H at 15 bohr from a dielectric, m = 1: a lower bound from the local energy, built term by term

An electron is kept in z > 0 by a hard wall, and is at distance b from a nucleus B of charge 1, fixed on the z axis at z = 15. Its distance from B's mirror image A is a. The medium behind the wall gives each charge an image of −0.2 times that charge. E is the lowest level with angular momentum 1 about the z axis. In atomic units, without the constant Coulomb energy between A and B,
  H = −∇²/2 + V, with V = 1/(5a) − 1/b − 1/(20z).
A large variational calculation gives E ≈ −0.121811 (computed), and the continuum for this symmetry starts at −0.00125. The task is to prove a lower bound without a basis set.

The configurations are 0 ≤ a − b ≤ 30 ≤ a + b. Let c = (a² + b² − 900)/(2ab), the cosine of the angle between the directions to A and B. Also z = (a² − b²)/60. The lowest state is unique and has no nodes beyond those that its symmetry forces, so it is χ times a function of a and b, where χ = x + iy. As ∇²χ = 0, ∇²(χf) = χΔf, where Δf = ∇²f + 2∇χ·∇f/χ. Then
  |∇a|² = 1, |∇b|² = 1, ∇a·∇b = c, Δa = 4/a, Δb = 4/b.

The local energy of φ = χ exp(−S) is
  W = Hφ/φ = V + ΔS/2 − |∇S|²/2.
For any state ψ of this form, integration by parts gives ⟨ψ|H − W|ψ⟩ = ∫|∇ψ − ψ∇φ/φ|²/2 ≥ 0, so E ≥ inf W (Barta's inequality). Here S must be finite inside the region. It may have cusps, but no kink across a surface, which would add a delta function to W. W is concave in the coefficients of S, so optimizing them is a convex problem with one constraint for each configuration, and only a few constraints are active. Adding a multiple of f to S changes W at the rate Δf/2 − ∇S·∇f. It can raise the best bound by at most its coefficient times the sum of these rates, weighted by the active constraints' Lagrange multipliers. Limits are for ε → 0⁺. Where W diverges, the constraint is that its leading coefficient is not negative, and the rates are those of that coefficient. The rates use the printed coefficients. Multipliers and optimized values are only computed. The multipliers add up to 1, apart from those where W diverges, and negligible ones are left out. “Proved” means that W ≥ the bound, with its denominators cleared, was verified rigorously for all configurations by Bernstein subdivision. Proved bounds are rounded down, and the gaps and their percentages come from the bounds and E as printed.

Start with S = αb + βa + γ ln(a² − b²), for which
  W = (10β + 1)/(5a) + (2α − 1)/b − 1/(20z) − 2γa²/(a² − b²)² − 2γb²/(a² − b²)² + 4γabc/(a² − b²)² − (β + 2γa/(a² − b²))²/2 − (α − 2γb/(a² − b²))²/2 − c(α − 2γb/(a² − b²))(β + 2γa/(a² − b²)).
With γ = −0.13, β = 0.027 and α = 0.5, E ≥ −0.151 is proved, which leaves a gap of 0.029 to the computed E.
At the optimum, the active constraints are:
  (1) a = 36.54, b = 35.27: multiplier 0.74
  (2) a = 16.035, b = 13.965 (between A and B): multiplier 0.26
  (3) a = 30 + ε, b = ε (at B): εW → 2α − 1, multiplier 0.24
Constraint (2) lies on a = 15 + 0.5ℓ, b = 15 − 0.5ℓ for some ℓ, where
  W = −γ(30 + ℓ)²/(1800ℓ²) − γ(900 − ℓ²)/(900ℓ²) − γ(30 − ℓ)²/(1800ℓ²) − 1/(10ℓ) + 2(10β + 1)/(5(30 + ℓ)) + 2(2α − 1)/(30 − ℓ) − (γ(30 + ℓ)/(30ℓ) + γ(30 − ℓ)/(30ℓ) − α + β)²/2.

Each new term comes from a scan of simple ones, with constants sized from the variational wave function. Every candidate in turn is added, with all the coefficients roughly optimized, and one is picked by how much of the gap it closes, with a penalty for a long Δf. The other candidates shown are sampled afterwards, favouring those that gain, but leaving out any that beat it or nearly tie. Pairs of the candidates shown are tried too, though some may be skipped. A pair is kept only if it looks clearly better than those tried that include the term picked and have no tiny coefficient. The search also tries dropping a term that it added earlier, or changing any constant in it. These tries are reported only when they are adopted.

Round 1. About 45 candidates are tried for a term δf, including these:
  f = b²/a, Δf = 10/a − 2b²/a³ − 4bc/a².
  f = b²/(100 + b²), Δf = 10/(100 + b²) − 18b²/(100 + b²)² + 8b⁴/(100 + b²)³.
  f = a², Δf = 10. It makes ε²W → −2δ² at a = 1/ε + 30, b = 1/ε, so δ = 0.
  f = ln(20 + b), Δf = 4/(b(20 + b)) − 1/(20 + b)².
  f = a/(a + b), Δf = 4/(a(a + b)) − 2(3 + c)/(a + b)² − 4a/(b(a + b)²) + 4a(1 + c)/(a + b)³.
  f = 1/a, Δf = −2/a³.
  f = 1/(3000 + a² − b²), Δf = 7200/(3000 + a² − b²)³.
With all the coefficients optimized again:
  f | rates at (1), (2), (3) | weighted sum | best δ | bound
  b²/a | −0.69, −1.1, 0 | −0.80 | −0.044 | −0.1235
  b²/(100 + b²) | −0.0021, −0.017, 0 | −0.0060 | −0.58 | −0.1480
  ln(20 + b) | −0.0091, −0.014, 0.1 | 0.014 | 6.7 | −0.1282
  a/(a + b) | 0.0017, 0.019, −0.067 | −0.0099 | −1.2 | −0.1421
  1/a | 0.00021, −0.0026, 0 | −0.00052 | no gain (meaning under about 1% of what is left to gain)
  1/(3000 + a² − b²) | −0.0000015, −0.0000037, 0 | −0.0000021 | −61000 | −0.1273
Keep b²/a, so that S = αb + βa + γ ln(a² − b²) + δb²/a.
With δ = −0.044, γ = −0.13, β = 0.0093 and α = 0.508, E ≥ −0.12357 is proved, which leaves a gap of 0.0018.
At the optimum, the active constraints are:
  (1) a = 33.9, b = 3.9 (on the axis): multiplier 0.51
  (2) a = 26.4, b = 3.6 (between A and B): multiplier 0.42
  (3) a = 124.25, b = 123.76: multiplier 0.05
  (4) a = 16.3, b = 13.7 (between A and B): multiplier 0.02
Constraint (1) lies on a = 30 + b, where
  W = (2α − 1)/b − 1/(20(15 + b)) + (10β + 25δ + 1)/(5(30 + b)) − 2δb/(30 + b)² − δb²/(30 + b)³ − 2γ(30 + b)²/(900 + 60b)² + 4γb(30 + b)/(900 + 60b)² − 2γb²/(900 + 60b)² − (α + β + 2δb/(30 + b) − δb²/(30 + b)² + 2γ(30 + b)/(900 + 60b) − 2γb/(900 + 60b))²/2.

Round 2. About 35 candidates are tried for a term ηf, including these:
  f = b²/(100 + b²).
  f = ln(100 + b²), Δf = 10/(100 + b²) − 4b²/(100 + b²)².
  f = ln(10 + b²), Δf = 10/(10 + b²) − 4b²/(10 + b²)².
  f = b/a, Δf = 4/(ab) − 2b/a³ − 2c/a².
With all the coefficients optimized again:
  f | rates at (1), (2), (3), (4) | weighted sum | best η | bound
  b²/(100 + b²) | 0.0043, 0.0075, −0.000049, −0.013 | 0.0051 | 0.12 | −0.12303
  ln(100 + b²) | 0.0072, 0.011, −0.0075, −0.034 | 0.0072 | 0.13 | −0.12282
  ln(10 + b²) | −0.0045, 0.013, −0.0075, −0.053 | 0.0017 | no gain
  b/a | 0.00108, 0.000878, −0.000223, −0.0462 | −0.000016 | no gain
Keep ln(100 + b²), so that S = αb + βa + γ ln(a² − b²) + δb²/a + η ln(100 + b²).
With η = 0.12, δ = −0.046, γ = −0.095, β = 0.007 and α = 0.5001, E ≥ −0.12286 is proved, which leaves a gap of 0.0010.
At the optimum, the active constraints are:
  (1) a = 35.7, b = 5.7 (on the axis): multiplier 0.535
  (2) a = 26.6, b = 3.4 (between A and B): multiplier 0.43
  (3) a = 51.73, b = 50.88: multiplier 0.03
  (4) a = 16.15, b = 13.85 (between A and B): multiplier 0.005
  (5) a = 30 + ε, b = ε (at B): εW → 2α − 1, multiplier 0.027

Round 3. About 30 candidates are tried for a term ζf, including these:
  f = ln(32 − a + b), Δf = −4/(a(32 − a + b)) + 4/(b(32 − a + b)) + 2(c − 1)/(32 − a + b)².
  f = 1/a.
  f = 1/(a² + b²), Δf = −4(1800 + a² + b²)/(a² + b²)³.
  f = ln(10 + b²).
  f = ab, Δf = 4a/b + 4b/a + 2c. It makes ε²W → −2ζ² at a = 1/ε + 30, b = 1/ε, so ζ = 0.
  f = b²/(100 + b²).
  f = (a − b)⁵, Δf = 20(a − b)⁴/a − 20(a − b)⁴/b + 40(1 − c)(a − b)³.
With all the coefficients optimized again:
  f | rates at (1), (2), (3), (4), (5) | weighted sum | best ζ | bound
  ln(32 − a + b) | 0.15, −0.080, −0.0034, −0.034, 1 | 0.073 | 0.0066 | −0.12265
  1/a | 0.00037, −0.00075, 0.00013, −0.0021, 0 | −0.00013 | −7.3 | −0.12223
  1/(a² + b²) | 0.000021, −0.000058, 0.0000030, −0.000059, 0 | −0.000014 | −60 | −0.12227
  ln(10 + b²) | −0.052, 0.026, −0.017, −0.050, 0 | −0.017 | −0.0029 | −0.12280
  b²/(100 + b²) | −0.0095, 0.0097, −0.00065, −0.013, 0 | −0.0010 | −0.042 | −0.12280
  (a − b)⁵ | −1200000, 1200000, 2.4, 620, −8100000 | −340000 | −0.0000000010 | −0.12275
Keep 1/a, so that S = αb + βa + γ ln(a² − b²) + δb²/a + η ln(100 + b²) + ζ/a.
With ζ = −7, η = 0.13, δ = −0.044, γ = −0.18, β = 0.00437 and α = 0.5, E ≥ −0.12224 is proved, which leaves a gap of 0.00043.
At the optimum, the active constraints are:
  (1) a = 29.33, b = 4.26: multiplier 0.78
  (2) a = 36, b = 6 (on the axis): multiplier 0.2
  (3) a = 22.2, b = 19.8: multiplier 0.02
  (4) a = 30 + ε, b = ε (at B): εW → 2α − 1, multiplier 0.032

Round 4. Try other constants in the term ln(100 + b²), written as ln(k + b²):
  k = 20: −0.12273
  k = 50: −0.12241
  k = 300: −0.12215
  k = 500: −0.12231
Keep k = 300, so that S = αb + βa + γ ln(a² − b²) + δb²/a + η ln(300 + b²) + ζ/a.
With ζ = −12, η = 0.47, δ = −0.055, γ = −0.21, β = 0.0009 and α = 0.5, E ≥ −0.12216 is proved, which leaves a gap of 0.00035.
At the optimum, the active constraints are:
  (1) a = 29.62, b = 3.95: multiplier 0.83
  (2) a = 40, b = 10 (on the axis): multiplier 0.15
  (3) a = 25.2, b = 22.8: multiplier 0.02
  (4) a = 30 + ε, b = ε (at B): εW → 2α − 1, multiplier 0.023

Round 5. About 25 candidates are tried for a term κf, including these:
  f = ln(a + b), Δf = 4/(a(a + b)) + 4/(b(a + b)) − 2(1 + c)/(a + b)².
  f = b/a.
  f = b(a − b)², Δf = 4a²/b − 20a − 8b²/a + 28b + 4ac − 8bc.
  f = b²/a², Δf = 10/a² − 2b²/a⁴ − 8bc/a³.
  f = (a − b)², Δf = 20 − 8a/b − 8b/a − 4c.
With all the coefficients optimized again:
  f | rates at (1), (2), (3), (4) | weighted sum | best κ | bound
  ln(a + b) | 0.0018, −0.016, −0.0093, 0.067 | 0.00045 | 0.27 | −0.12207
  b/a | 0.000068, −0.0051, −0.015, 0.067 | 0.00053 | 0.23 | −0.12208
  b(a − b)² | −25, −360, 74, 1800 | −32 | −0.0000048 | −0.12205
  b²/a² | 0.00119, −0.00222, −0.0253, 0 | 0.00015 | 0.20 | −0.12214
  (a − b)² | 5.9, −9, 3.5, −120 | 0.86 | 0.00012 | −0.12209
Keep b(a − b)², so that S = αb + βa + γ ln(a² − b²) + δb²/a + η ln(300 + b²) + ζ/a + κb(a − b)².
With κ = −0.000005, ζ = −7, η = 0.4, δ = −0.056, γ = −0.21, β = 0.00714 and α = 0.5048, E ≥ −0.12207 is proved, which leaves a gap of 0.00026.

In all, S = 0.5048b + 0.00714a − 0.21 ln(a² − b²) − 0.056b²/a + 0.4 ln(300 + b²) − 7/a − 0.000005b(a − b)²
gives E ≥ −0.12207. The gap is 0.89% of the first one, and 0.21% of the binding energy. Optimized, all the terms give −0.12205, and leaving out one that was added earlier would give:
  without b²/a: −0.1262
  without ln(300 + b²): −0.12271
  without 1/a: −0.12246